BH₃⁷⁺ as an irregular planar cluster: a lower bound from the local energy of a combination of Slater functions

An electron moves around these fixed nuclei, with positions (x, y, z) in bohr:
  1: charge 5 at (0, 0, 0)
  2: charge 1 at (−0.8, −0.4, 0)
  3: charge 1 at (0.2, −1, 0)
  4: charge 1 at (0.9, −0.3, 0)
E is the ground-state energy. In atomic units, without the constant repulsion between the nuclei, H = −∇²/2 + V, where V is the sum over the nuclei of −(charge)/(distance from the nucleus). Write Δ for ∇².
A variational calculation with many Gaussians gives E ≈ −15.666 (computed). The task is to prove a lower bound without a basis set.

Terms that are alike share a coefficient, and are written as sums:
  Σ is over all the nuclei
  Σ_A is over nucleus 1
  Σ_B is over nucleus 2
  Σ_C is over nucleus 3
  Σ_D is over nucleus 4
  Σ_K is over the pair (1, 2), 0.89 apart
  Σ_L is over the pair (1, 4), 0.95 apart
  Σ_M is over the pair (1, 3), 1.0 apart
  Σ_N is over the pair (3, 4), 0.99 apart
  Σ_O is over the pair (2, 3), 1.2 apart
  Σ_T is over the triple (1, 3, 4)
  Σ_U is over the triple (1, 2, 3)
Inside a sum, a, b and d are the electron's distances from the first, second and third nucleus. So |∇a| = 1 and Δa = 2/a, and c = ∇a·∇b is the cosine of the angle between the directions to the two nuclei. Also r² = x² + y² + z².

For a positive function P, which may have cusps but no kink across a surface, the local energy of φ = P is
  W = Hφ/φ = V − ΔP/(2P).
For any state ψ, integration by parts gives ⟨ψ|H − W|ψ⟩ = ∫|∇ψ − ψ∇φ/φ|²/2 ≥ 0, so E ≥ inf W (Barta's inequality). If P is a linear combination of fixed functions, W ≥ a given bound is one linear constraint on the coefficients for each point, so the best bound comes from linear programs, and needs no integrals. Only a few constraints are active. Adding a multiple of f to P changes W at the rate ((V − W)f − Δf/2)/P. The sum of these rates, weighted by the active constraints' Lagrange multipliers, is the rate at which the best bound starts to change, so it gives the coefficient's sign. The exception is an f that outgrows P far away, as a negative coefficient would then make P negative. Limits are for ε → 0⁺. Where W diverges, the constraint is that its leading coefficient is not negative, and the rates are those of that coefficient. The rates use the printed coefficients. Multipliers and optimized values are only computed. The multipliers add up to 1, apart from those where W diverges, and negligible ones are left out. “Proved” means that P > 0 and W ≥ the bound were verified for all configurations by interval arithmetic on boxes, with 1/r as a coordinate far away, and with each pole bounded through its coefficient. Proved bounds are rounded down, and the gaps and their percentages come from the bounds and E as printed.

Far away, W tends to −k²/2 if P falls off as exp(−kr), so the bound can only approach E if k ≤ √(−2E) ≈ 5.60. Start with equal orbitals on all the nuclei, P = Σ(exp(−5.2a)). At a nucleus, W has a pole with coefficient 5.2/P minus the charge. For one nucleus of each kind:
  nucleus 1: P ≈ 1.022, coefficient 0.088
  nucleus 2: P ≈ 1.012, coefficient 4.138
  nucleus 3: P ≈ 1.013, coefficient 4.133
  nucleus 4: P ≈ 1.013, coefficient 4.133
No pole is negative, and E ≥ −18.9 is proved, which leaves a gap of 3.2 to the computed E. W is lowest at (0.18, −0.35, 0), 0.39 from nucleus 1, which is constraint (1).

Each new term comes from a scan of simple ones, with exponents and constants sized from the variational calculation. Every candidate in turn is added, with all the coefficients roughly optimized, and is set aside if that fails or makes them very large. One of the rest is picked by how close its bound comes to the computed E, with a penalty for a long formula. The other candidates shown are sampled afterwards, favouring those that gain, but leaving out any that beat it or nearly tie. Pairs of the candidates shown are tried too, though some may be skipped. A pair is kept only if it looks clearly better than those tried that include the term picked and have no tiny coefficient. The search also tries dropping a term that it added earlier. These tries are reported only when they are adopted.

Round 1. About 180 candidates are tried for a term βf, including these:
  f = Σ_U(exp(−1.8a − 1.8b − 1.8d)).
  f = Σ_L(exp(−4.16a − 1.04b)), Δf = Σ_L((−8.32/a − 2.08/b + 1.0816(17 + 8c)) exp(−4.16a − 1.04b)).
  f = Σ_K(a exp(−5.2b)), Δf = Σ_K((2/a − 10.4a/b + 27.04a − 10.4c) exp(−5.2b)). It outgrows P far away, so β ≥ 0.
  f = Σ_M(exp(−5.2a)/(1 + b)), Δf = Σ_M((−10.4/(a(1 + b)) + 27.04/(1 + b) − 2/(b(1 + b)²) + 10.4c/(1 + b)² + 2/(1 + b)³) exp(−5.2a)).
With all the coefficients optimized again:
  f | rate at (1) | best β | bound
  Σ_U(exp(−1.8a − 1.8b − 1.8d)) | 1.1 | 0.89 | −18.4
  Σ_L(exp(−4.16a − 1.04b)) | 3.2 | 0.29 | −18.5
  Σ_K(a exp(−5.2b)) | −0.087 | no gain (meaning under about 1% of what is left to gain)
  Σ_M(exp(−5.2a)/(1 + b)) | 2.2 | 6.0 | −17.5
Keep Σ_M(exp(−5.2a)/(1 + b)), so that P = Σ(exp(−5.2a)) + β Σ_M(exp(−5.2a)/(1 + b)).
With β = 6, E ≥ −17.55 is proved, which leaves a gap of 1.9.
At the optimum, the active constraint is:
  (1) (−0.43, −0.01, 0), 0.43 from nucleus 1: multiplier 1

Round 2. About 180 candidates are tried for a term γf, including these:
  f = Σ_M(ab exp(−2.6a − 2.6b)), Δf = Σ_M((2a/b + 2b/a − 5.2a(2 + c) − 5.2b(2 + c) + 2c + 13.52ab(1 + c)) exp(−2.6a − 2.6b)). It outgrows P far away, so γ ≥ 0.
  f = x² exp(−5.2√(0.2 + r²))/(0.2 + r²), Δf = (2/(0.2 + r²) − 36.4x²/((0.2 + r²)√(0.2 + r²)) − 14x²/(0.2 + r²)² + 27.04r²x²/(0.2 + r²)² + 26r²x²/((0.2 + r²)²√(0.2 + r²)) + 8r²x²/(0.2 + r²)³) exp(−5.2√(0.2 + r²)).
  f = Σ_M(exp(−2.6a − 2.6b)), Δf = Σ_M((−5.2/a − 5.2/b + 13.52(1 + c)) exp(−2.6a − 2.6b)).
  f = Σ_C(exp(−5.2a)), Δf = Σ_C((27.04 − 10.4/a) exp(−5.2a)).
  f = Σ_D(exp(−5.2a)), Δf = Σ_D((27.04 − 10.4/a) exp(−5.2a)).
With all the coefficients optimized again:
  f | rate at (1) | best γ | bound
  Σ_M(ab exp(−2.6a − 2.6b)) | 0.098 | 3.9 | −17.23
  x² exp(−5.2√(0.2 + r²))/(0.2 + r²) | 0.94 | 0.56 | −17.07
  Σ_M(exp(−2.6a − 2.6b)) | 0.016 | no gain
  Σ_C(exp(−5.2a)) | −0.032 | −0.99 | −17.51
  Σ_D(exp(−5.2a)) | −0.013 | no gain
Keep x² exp(−5.2√(0.2 + r²))/(0.2 + r²), so that P = Σ(exp(−5.2a)) + β Σ_M(exp(−5.2a)/(1 + b)) + γx² exp(−5.2√(0.2 + r²))/(0.2 + r²).
With γ = 0.6 and β = 2.5, E ≥ −17.08 is proved, which leaves a gap of 1.4.
At the optimum, the active constraints are:
  (1) (−0.02, 0.26, 0), 0.26 from nucleus 1: multiplier 0.56
  (2) (−0.31, −0.27, 0), 0.41 from nucleus 1: multiplier 0.44

Round 3. About 180 candidates are tried for a term δf, including these:
  f = Σ_L((a − b) exp(−5.2a)), Δf = Σ_L((2/a − 10.4(a − b)/a − 2/b + 10.4(c − 1) + 27.04(a − b)) exp(−5.2a)).
  f = Σ_A(exp(−5.2a)), Δf = Σ_A((27.04 − 10.4/a) exp(−5.2a)).
  f = Σ_O(exp(−2.6a − 2.6b)), Δf = Σ_O((−5.2/a − 5.2/b + 13.52(1 + c)) exp(−2.6a − 2.6b)).
  f = Σ_T(abd exp(−1.8a − 1.8b − 1.8d)).
  f = Σ_M(exp(−2.6a − 5.2b)), Δf = Σ_M((−5.2/a − 10.4/b + 6.76(5 + 4c)) exp(−2.6a − 5.2b)).
  f = Σ_L(exp(−2.6a − 2.6b)), Δf = Σ_L((−5.2/a − 5.2/b + 13.52(1 + c)) exp(−2.6a − 2.6b)).
  f = Σ_L(a² exp(−5.2b)), Δf = Σ_L((6 − 10.4a²/b + 27.04a² − 20.8ac) exp(−5.2b)). It outgrows P far away, so δ ≥ 0.
With all the coefficients optimized again:
  f | rates at (1), (2) | weighted sum | best δ | bound
  Σ_L((a − b) exp(−5.2a)) | −0.97, −0.10 | −0.59 | −0.11 | −17.03
  Σ_A(exp(−5.2a)) | 0.76, 0.032 | 0.44 | 5.4 | −16.72
  Σ_O(exp(−2.6a − 2.6b)) | −0.048, 0.33 | 0.12 | 0.57 | −17.04
  Σ_T(abd exp(−1.8a − 1.8b − 1.8d)) | −0.020, 0.054 | 0.013 | no gain
  Σ_M(exp(−2.6a − 5.2b)) | −0.025, −0.021 | −0.023 | −0.96 | −17.05
  Σ_L(exp(−2.6a − 2.6b)) | −0.17, −0.093 | −0.14 | no gain
  Σ_L(a² exp(−5.2b)) | −0.016, −0.0063 | −0.012 | no gain
Keep Σ_A(exp(−5.2a)), so that P = Σ(exp(−5.2a)) + β Σ_M(exp(−5.2a)/(1 + b)) + γx² exp(−5.2√(0.2 + r²))/(0.2 + r²) + δ Σ_A(exp(−5.2a)).
With δ = 5, γ = 3 and β = 10, E ≥ −16.74 is proved, which leaves a gap of 1.1.
At the optimum, the active constraints are:
  (1) (−0.29, −0.51, 0.38), 0.65 from nucleus 2: multiplier 0.94
  (2) (−0.01, 0.3, 0), 0.30 from nucleus 1: multiplier 0.06

Round 4. So far k = 5.2. Try other values in P = Σ(exp(−ka)) + β Σ_M(exp(−ka)/(1 + b)) + γx² exp(−k√(0.2 + r²))/(0.2 + r²) + δ Σ_A(exp(−ka)), optimizing the coefficients for each:
  k = 4: no bound
  k = 4.4: no bound
  k = 4.8: no bound
  k = 5.2: −16.72
  k = 5.5: −17.92
So k stays at 5.2.

Round 5. About 180 candidates are tried for a term ηf, including these:
  f = Σ_O(exp(−1.04a − 4.16b)), Δf = Σ_O((−2.08/a − 8.32/b + 1.0816(17 + 8c)) exp(−1.04a − 4.16b)).
  f = Σ_M((b − a) exp(−5.2b)), Δf = Σ_M((−2/a + 2/b − 10.4(b − a)/b + 10.4(c − 1) + 27.04(b − a)) exp(−5.2b)).
  f = Σ_K(exp(−5.2a)/(0.3 + b)), Δf = Σ_K((−10.4/(a(0.3 + b)) + 27.04/(0.3 + b) − 2/(b(0.3 + b)²) + 10.4c/(0.3 + b)² + 2/(0.3 + b)³) exp(−5.2a)).
  f = Σ_U((a + b + d) exp(−1.8a − 1.8b − 1.8d)).
  f = Σ_M(exp(−4.16a − 1.04b)), Δf = Σ_M((−8.32/a − 2.08/b + 1.0816(17 + 8c)) exp(−4.16a − 1.04b)).
  f = y² exp(−5.2√(0.05 + r²))/(0.05 + r²), Δf = (2/(0.05 + r²) − 36.4y²/((0.05 + r²)√(0.05 + r²)) − 14y²/(0.05 + r²)² + 27.04r²y²/(0.05 + r²)² + 26r²y²/((0.05 + r²)²√(0.05 + r²)) + 8r²y²/(0.05 + r²)³) exp(−5.2√(0.05 + r²)).
With all the coefficients optimized again:
  f | rates at (1), (2) | weighted sum | best η | bound
  Σ_O(exp(−1.04a − 4.16b)) | 0.26, −0.0064 | 0.24 | 5.8 | −16.57
  Σ_M((b − a) exp(−5.2b)) | 0.22, −0.0048 | 0.21 | 0.79 | −16.62
  Σ_K(exp(−5.2a)/(0.3 + b)) | −0.018, −0.077 | −0.022 | no gain
  Σ_U((a + b + d) exp(−1.8a − 1.8b − 1.8d)) | 1.2, −0.024 | 1.1 | 8.7 | −16.24
  Σ_M(exp(−4.16a − 1.04b)) | 0.25, −0.048 | 0.23 | 11 | −16.01
  y² exp(−5.2√(0.05 + r²))/(0.05 + r²) | 0.14, 1.5 | 0.22 | 0.80 | −16.66
Keep Σ_M(exp(−4.16a − 1.04b)), so that P = Σ(exp(−5.2a)) + β Σ_M(exp(−5.2a)/(1 + b)) + γx² exp(−5.2√(0.2 + r²))/(0.2 + r²) + δ Σ_A(exp(−5.2a)) + η Σ_M(exp(−4.16a − 1.04b)).
With η = 10, δ = 20, γ = 6 and β = −8, E ≥ −16.02 is proved, which leaves a gap of 0.35.
At the optimum, the active constraints are:
  (1) (−0.02, −0.01, 0.15), 0.15 from nucleus 1: multiplier 0.66
  (2) (−0.41, −0.33, 0), 0.40 from nucleus 2: multiplier 0.34

Round 6. About 180 candidates are tried for a term ζf, including these:
  f = Σ_N(exp(−5.2a)/(1 + b)), Δf = Σ_N((−10.4/(a(1 + b)) + 27.04/(1 + b) − 2/(b(1 + b)²) + 10.4c/(1 + b)² + 2/(1 + b)³) exp(−5.2a)).
  f = x² exp(−10√(0.2 + r²)), Δf = (2 + 100r²x²/(0.2 + r²) + 10r²x²/((0.2 + r²)√(0.2 + r²)) − 70x²/√(0.2 + r²)) exp(−10√(0.2 + r²)).
  f = Σ_B(a² exp(−5.2a)), Δf = Σ_B((6 − 31.2a + 27.04a²) exp(−5.2a)). It outgrows P far away, so ζ ≥ 0.
  f = x² exp(−10√(0.05 + r²)), Δf = (2 + 100r²x²/(0.05 + r²) + 10r²x²/((0.05 + r²)√(0.05 + r²)) − 70x²/√(0.05 + r²)) exp(−10√(0.05 + r²)).
With all the coefficients optimized again:
  f | rates at (1), (2) | weighted sum | best ζ | bound
  Σ_N(exp(−5.2a)/(1 + b)) | −0.0076, −0.016 | −0.010 | −1.3 | −15.99
  x² exp(−10√(0.2 + r²)) | −0.00091, 0.0013 | −0.00016 | −2200 | −15.91
  Σ_B(a² exp(−5.2a)) | −0.016, 0.10 | 0.023 | 3.5 | −15.95
  x² exp(−10√(0.05 + r²)) | −0.0067, 0.0024 | −0.0036 | −16 | −15.98
Keep x² exp(−10√(0.2 + r²)), so that P = Σ(exp(−5.2a)) + β Σ_M(exp(−5.2a)/(1 + b)) + γx² exp(−5.2√(0.2 + r²))/(0.2 + r²) + δ Σ_A(exp(−5.2a)) + η Σ_M(exp(−4.16a − 1.04b)) + ζx² exp(−10√(0.2 + r²)).
With ζ = −2000, η = 30, δ = 60, γ = 58.3 and β = −23, E ≥ −15.92 is proved, which leaves a gap of 0.25.

In all, P = Σ(exp(−5.2a)) − 23 Σ_M(exp(−5.2a)/(1 + b)) + 58.3x² exp(−5.2√(0.2 + r²))/(0.2 + r²) + 60 Σ_A(exp(−5.2a)) + 30 Σ_M(exp(−4.16a − 1.04b)) − 2000x² exp(−10√(0.2 + r²))
gives E ≥ −15.92. The gap is 1.6% of the binding energy, −E.